Classical Heisenberg spins on the AlB₂-type lattice, with J₁, J₂, J₃ and J₄

The infinite AlB₂-type lattice consists of the integer points (x, y, z) with z even and x − y divisible by 3 (type A), or z odd and x − y not divisible by 3 (type B), with metric R² = 2x² + 2xy + 2y² + z². Each site has a classical unit vector S in three dimensions, and H = Σ J Sᵢ·Sⱼ, counting each pair once, with couplings labelled by symmetry class.

class | R² | example | pairs per site
1 | 2 | (1,0,1) to (0,1,1), B–B | 1
2 | 3 | (0,0,0) to (1,0,1), A–B | 4
3 | 4 | (1,0,−1) to (1,0,1), B–B | 2/3
4 | 6 | (0,1,−1) to (1,0,1), B–B, Δz = ±2 | 2

Bound the ground-state energy per site, E₀, for (J₁, J₂, J₃, J₄) = (6, 3, 3, 1), (5, 1, −2, −1), (10, 8, 6, −1) and (−8, 2, 3, 2).

Decimal bounds are rounded outwards (lower ones down, upper ones up). Gaps come from the printed bounds.

The Luttinger–Tisza method relaxes |S| = 1 on every site to ⟨|S|²⟩ = 1 on average. The energy is then a quadratic form in Fourier modes, so E₀ ≥ min λ(k), where λ is the lowest eigenvalue of Λ = ½ Σ J e^(ik·r), summed over the separations r from one sublattice to another. Here k·r = ux + vy + wz, and the sublattices are those of (0,0,0), (0,1,1) and (1,0,1). The nonzero upper entries are
Λ₁₂ = (1/2)J₂(e^(i(u−v+w)) + e^(i(u−v−w)) + e^(i(v+w)) + e^(i(v−w)) + e^(i(−u+w)) + e^(i(−u−w)))
Λ₁₃ = (1/2)J₂(e^(i(u+w)) + e^(i(u−w)) + e^(i(−v+w)) + e^(i(−v−w)) + e^(i(−u+v+w)) + e^(i(−u+v−w)))
Λ₂₂ = Λ₃₃ = J₃ cos 2w
Λ₂₃ = (1/2)J₁(e^(i(u−v)) + e^(iv) + e^(−iu)) + (1/2)J₄(e^(i(u−v+2w)) + e^(i(u−v−2w)) + e^(i(v+2w)) + e^(i(v−2w)) + e^(i(−u+2w)) + e^(i(−u−2w)))

Symmetric points of the zone, with some exact eigenvalues, are:
k₁ = (0°, 0°, 0°): (2J₃ − 3J₁ − 6J₄)/2, and two more
k₂ = (0°, 0°, 90°): (3J₁ − 2J₃ − 6J₄)/2, 0, (6J₄ − 3J₁ − 2J₃)/2
k₃ = (120°, 0°, 0°): 0, J₃ (×2)
k₄ = (120°, 60°, 0°): (J₁ + 2J₃ + 2J₄)/2, and two more
k₅ = (120°, 0°, 90°): −J₃ (×2), 0
k₆ = (120°, 60°, 90°): (J₁ − 2J₃ − 2J₄)/2, (2J₄ − J₁ − 2J₃)/2, 0

For (6, 3, 3, 1), in terms of each class's mean C = ⟨Sᵢ·Sⱼ⟩, the energy per site is E = 6C₁ + 12C₂ + 2C₃ + 2C₄ ≥ −22. A squared sum of the spins a, b, c, … of a cluster is never negative, and averaging it over the cluster's symmetry images constrains these means. Brackets give the classes of its pairs. Elaborate squares can do better than simple ones, but are listed only where they match the best bound from λ.
On the triangle a (0,0,0), b (1,0,1), c (0,1,1) [bc in class 1; ab, ac in 2], L₁ = ⟨|a + b + c|²⟩ = 3 + 2C₁ + 4C₂ ≥ 0.
On the 5-site cluster a (1,0,−1), b (0,1,−1), c (0,0,0), d (1,0,1), e (0,1,1) [ab, de in 1; ac, bc, cd, ce in 2; ad, be in 3; ae, bd in 4], L₂ = ⟨|a + b + c + d + e|²⟩ = 5 + 4C₁ + 8C₂ + 4C₃ + 4C₄ ≥ 0. So E + 17/2 = 2L₁ + (1/2)L₂ ≥ 0.
In floating point, λ = −9, −9, 0, −4.7720, −3, −5 at the symmetric points. The least found is −9, at k₁ and k₂. That is weaker than the bound so far. The eigenvector at (0°, 0°, 75°) would need |S|² = (0, 3/2, 3/2) on the sublattices.
Lyons and Kaplan fix ⟨|S|²⟩ on each type of site, so a shift of Λ’s diagonal that sums to zero costs unit spins nothing. Adding −3/2 on A and 3/4 on B lifts the least λ to −33/4, at k₁ and k₂. A grid of N steps along each reciprocal period misses at most B(2π/N)²/8, where B sums bounds on Λ's second derivatives in those phases. With B = 211/12, the grid N = 4096 (refined only where needed, in interval arithmetic) has the least λ = −33/4, and so proves E₀ ≥ −8.2501, in 10 s.
Coplanar spins at azimuth k·r + φ on the site at r (one φ for each sublattice), with k = (0°, 0°, 0°), φ = (0°, −112°, 112°), all at polar angle 90° (as whenever none is given), have C = (−0.7193398, −0.3746066, 1, −0.7193398) and E ≤ −8.2499. So −8.2501 ≤ E₀ ≤ −8.2499. Relative to the size of the upper bound, the gaps were 167% (bonds), 3.0% (squares) and 0.0024% (Lyons–Kaplan, all from the grid and rounding).

For (5, 1, −2, −1), E = 5C₁ + 4C₂ − (4/3)C₃ − 2C₄ ≥ −37/3.
On the rectangle a (1,0,−1), b (0,1,−1), c (1,0,1), d (0,1,1) [ab, cd in 1; ac, bd in 3; ad, bc in 4], ⟨|c + d − a − b|²⟩ = 4 + 4C₁ − 4C₃ − 4C₄, so L₃ = 1 + C₁ − C₃ − C₄ ≥ 0.
On the tetrahedron a (1,0,−1), b (0,0,0), c (1,0,1), d (0,1,1) [cd in 1; ab, bc, bd in 2; ac in 3; ad in 4], L₄ = ⟨|a + b + 2c + d|²⟩ = 7 + 4C₁ + 8C₂ + 4C₃ + 2C₄ ≥ 0. So E + 25/4 = (1/6)L₁ + (1/12)L₂ + 3L₃ + (1/3)L₄ ≥ 0.
Here λ = −13/2, −17/2, −2, −4, 0, −3/2 at the symmetric points. The least found is −17/2, at k₂. That is weaker than the bound so far. The eigenvector at (0°, 0°, 90°) would need |S|² = (0, 3/2, 3/2) on the sublattices.
Adding −32/7 on A and 16/7 on B lifts the least λ to −6.2143, at k₂. With B = 47/4, the grid N = 8192 has the least λ = −6.21429, and so proves E₀ ≥ −6.2143, in 0.2 s.
Coplanar spins with k = (0°, 0°, 90°), φ = (0°, 180°, 0°) have C = (−1, 0, −1, 1) and E = −17/3. Coplanar spins with k = (0°, 0°, 90°), φ = (0°, 180°, 0°) and polar angles (0°, 105.8°, 105.8°) have C = (−0.8517, −0.2723, −0.8517, 1) and E ≤ −6.2121. So −6.2143 ≤ E₀ ≤ −6.2121. The gaps were 99% (bonds), 0.61% (squares) and 0.035% (Lyons–Kaplan).

For (10, 8, 6, −1), E = 10C₁ + 32C₂ + 4C₃ − 2C₄ ≥ −48.
On the sites of L₁, ⟨|2a + b + c|²⟩ = 6 + 2C₁ + 8C₂, so L₅ = 3 + C₁ + 4C₂ ≥ 0.
On (1,0,−1), (0,0,0), (1,0,1) [ab, bc in 2; ac in 3], L₆ = ⟨|a + b + c|²⟩ = 3 + 4C₂ + 2C₃ ≥ 0. So E + 26 = 4L₁ + 2L₅ + 2L₆ + 2(1 − C₄) ≥ 0.
Here λ = −26.1141, −24, 0, −10.3578, −6, −12 at the symmetric points. The least found is −26.1141, at k₁. That is weaker than the bound so far. The eigenvector at (0°, 0°, 0°) would need |S|² = (1.88, 0.56, 0.56) on the sublattices.
Adding 16/7 on A and −8/7 on B lifts the least λ to −176/7, at k₁ and k₂. With B = 109/3, the grid N = 8192 has the least λ = −176/7, and so proves E₀ ≥ −25.1429, in 0.2 s.
Collinear spins with k = (0°, 0°, 0°), φ = (0°, 180°, 180°) have C = (1, −1, 1, 1) and E = −20. Coplanar spins with k = (0°, 0°, 90°), φ = (0°, 180°, 0°) and polar angles (0°, 124.8°, 124.8°) have C = (−0.3486, −0.5707, −0.3486, 1) and E ≤ −25.1428. So −25.1429 ≤ E₀ ≤ −25.1428. The gaps were 91% (bonds), 3.4% (squares) and 0.00040% (Lyons–Kaplan, all from the grid and rounding).

For (−8, 2, 3, 2), E = −8C₁ + 8C₂ + 2C₃ + 4C₄ ≥ −22.
On the sites of L₃, ⟨|b + c − a − d|²⟩ = 4 − 4C₁ − 4C₃ + 4C₄, so L₇ = 1 − C₁ − C₃ + C₄ ≥ 0.
On the sites of L₄, ⟨|3a + 2b + 2c + d|²⟩ = 18 + 4C₁ + 24C₂ + 12C₃ + 6C₄, so L₈ = 9 + 2C₁ + 12C₂ + 6C₃ + 3C₄ ≥ 0. So E + 46/3 = 2L₇ + (2/3)L₈ + (22/3)(1 − C₁) ≥ 0.
Here λ = −10.1168, −21, 0, −1.2749, −3, −9 at the symmetric points. The least found is −21, at k₂. That is weaker than the bound so far. The eigenvector at (0°, 0°, 90°) would need |S|² = (0, 3/2, 3/2) on the sublattices.
Adding −34/3 on A and 17/3 on B lifts the least λ to −46/3, at k₁ and k₂.
Coplanar spins with k = (0°, 0°, 70.5°), φ = (0°, 180°, 180°) have C = (1, −0.33381, −0.77715, −0.77715) and E ≤ −15.3333. So −46/3 ≤ E₀ ≤ −15.3333. The gaps were 43% (bonds) and 0.00022% (squares, at the level of rounding).